12 repelling beads joined by 14 springs

Classical beads a to l move in three dimensions. Each of the springs ab, al, bc, bl, cd, ci, de, dk, ef, ei, fg, fh, gh, ij has the energy r²/2, and each of the 66 pairs of beads adds 1/r, r being their distance. Springs can cross. Enclose the lowest energy E₀.

Bounds are rounded outwards (lower ones down, upper ones up), the best c down, and energies in other dimensions up. Gaps come from the printed bounds.

For any w > 0, 1/r ≥ m(w) − wr²/2 with m = (3/2)w^(1/3), and equality at w = 1/r³. Giving each pair a weight w leaves Σ m(w) plus a quadratic form in the positions, with the matrix Ω = L − L(w), where L is the springs' graph Laplacian and L(w) that of the weights. So Ω ⪰ 0 proves E₀ ≥ Σ m(w).

Equal weights. The degrees are 2, 3, 3, 3, 3, 3, 2, 2, 3, 1, 1, 2, and det(λ − L) = λ(λ − 3)²(λ² − 4λ + 2)(λ³ − 7λ² + 12λ − 2)(λ⁴ − 11λ³ + 38λ² − 44λ + 12). Its lowest nonzero root, 0.1864, must cover the eigenvalue 12w of L(w), so w = 0.01553 (rounded down) and E₀ ≥ 24.69.

Paths. There are 14, 14, 16, 14, 4, 4 pairs at graph distances D = 1, 2, 3, 4, 5, 6. Try w = c/D³. By Cauchy–Schwarz a pair's r² is at most D times the sum of r² along a shortest path, so it loads each spring there by c/D², shared equally among such paths. The loads, divided by c, are
bc ef: 1 + 4/4 + 7/9 + 7/16 + 4/25 + 4/36 = 3.4864
cd ci de ei: 1 + 3/4 + 5/9 + 5/16 + 2/25 + 2/36 = 2.7536
dk ij: 1 + 2/4 + 3/9 + 5/16 = 2.1458
ab bl fg fh: 1 + 1/4 + 2/9 + 3/16 + 1/25 + 2/36 = 1.7553
al gh: 1
Loads up to 1 keep Ω ⪰ 0, so c ≈ 0.2868. The unrounded c gives m ≈ 0.9892, 0.4946, 0.3297, 0.2473, 0.1978, 0.1649 and E₀ ≥ 30.96. Testing Ω directly allows c = 0.3889, for 34.27.

Free weights. E is convex in the Gram matrix of the beads, so its minimum in 11 dimensions is easy to find, and its unrounded distances give the best w, here rounded down.
pairs | D | r | w | m
ab bl fg fh | 1 | 1.180 | 0.607 | 1.2701
al gh | 1 | 0.957 | 1.13 | 1.5624
bc ef | 1 | 1.680 | 0.21 | 0.8916
cd ci de ei | 1 | 1.455 | 0.324 | 1.0302
dk ij | 1 | 1.269 | 0.489 | 1.1818
ac cl eg eh | 2 | 2.800 | 0.0455 | 0.5355
bd bi df fi | 2 | 2.970 | 0.0381 | 0.5047
ce | 2 | 2.309 | 0.0811 | 0.6493
cj ck ej ek | 2 | 2.444 | 0.0684 | 0.6134
di | 2 | 1.771 | 0.18 | 0.8469
ad ai dg dh dl gi hi il | 3 | 4.041 | 0.0151 | 0.3708
be cf | 3 | 3.989 | 0.0157 | 0.3756
bj bk fj fk | 3 | 3.560 | 0.0221 | 0.4209
dj ik | 3 | 3.040 | 0.0356 | 0.4934
ae cg ch el | 4 | 5.091 | 0.00757 | 0.2945
aj ak gj gk hj hk jl kl | 4 | 4.493 | 0.011 | 0.3336
bf | 4 | 5.669 | 0.00548 | 0.2645
jk | 4 | 4.308 | 0.0125 | 0.3481
af bg bh fl | 5 | 6.765 | 0.00322 | 0.2215
ag ah gl hl | 6 | 7.857 | 0.00206 | 0.1909
Ω has the diagonal 0.15, 1.428, 1.802, 1.511, 1.802, 1.428, 0.15, 0.15, 1.511, 0.238, 0.238, 0.15, and exact elimination finds only the positive pivots 0.150, 0.401, 0.665, 1.04, 1.46, 1.02, 0.01, 0.01, 0.188, 0.0009, 0.0009. So E₀ ≥ 37.080. Weights of 14 digits (0.02 s) give 37.110812, and with the best of 150 descents in 3D,
37.110812 ≤ E₀ ≤ 37.110823.

Relative to the upper bound, the gap is 33% with equal weights, 17% with paths, 7.7% with the best c and under 0.0001% with free weights. The relaxed optimum spans 4 dimensions (numerically), with Σx² = 80.0, 10.8, 0.458, 0.458 along its principal axes. The best energies found in 1D (53.3738) and in 2D (37.1198) obey the same bound.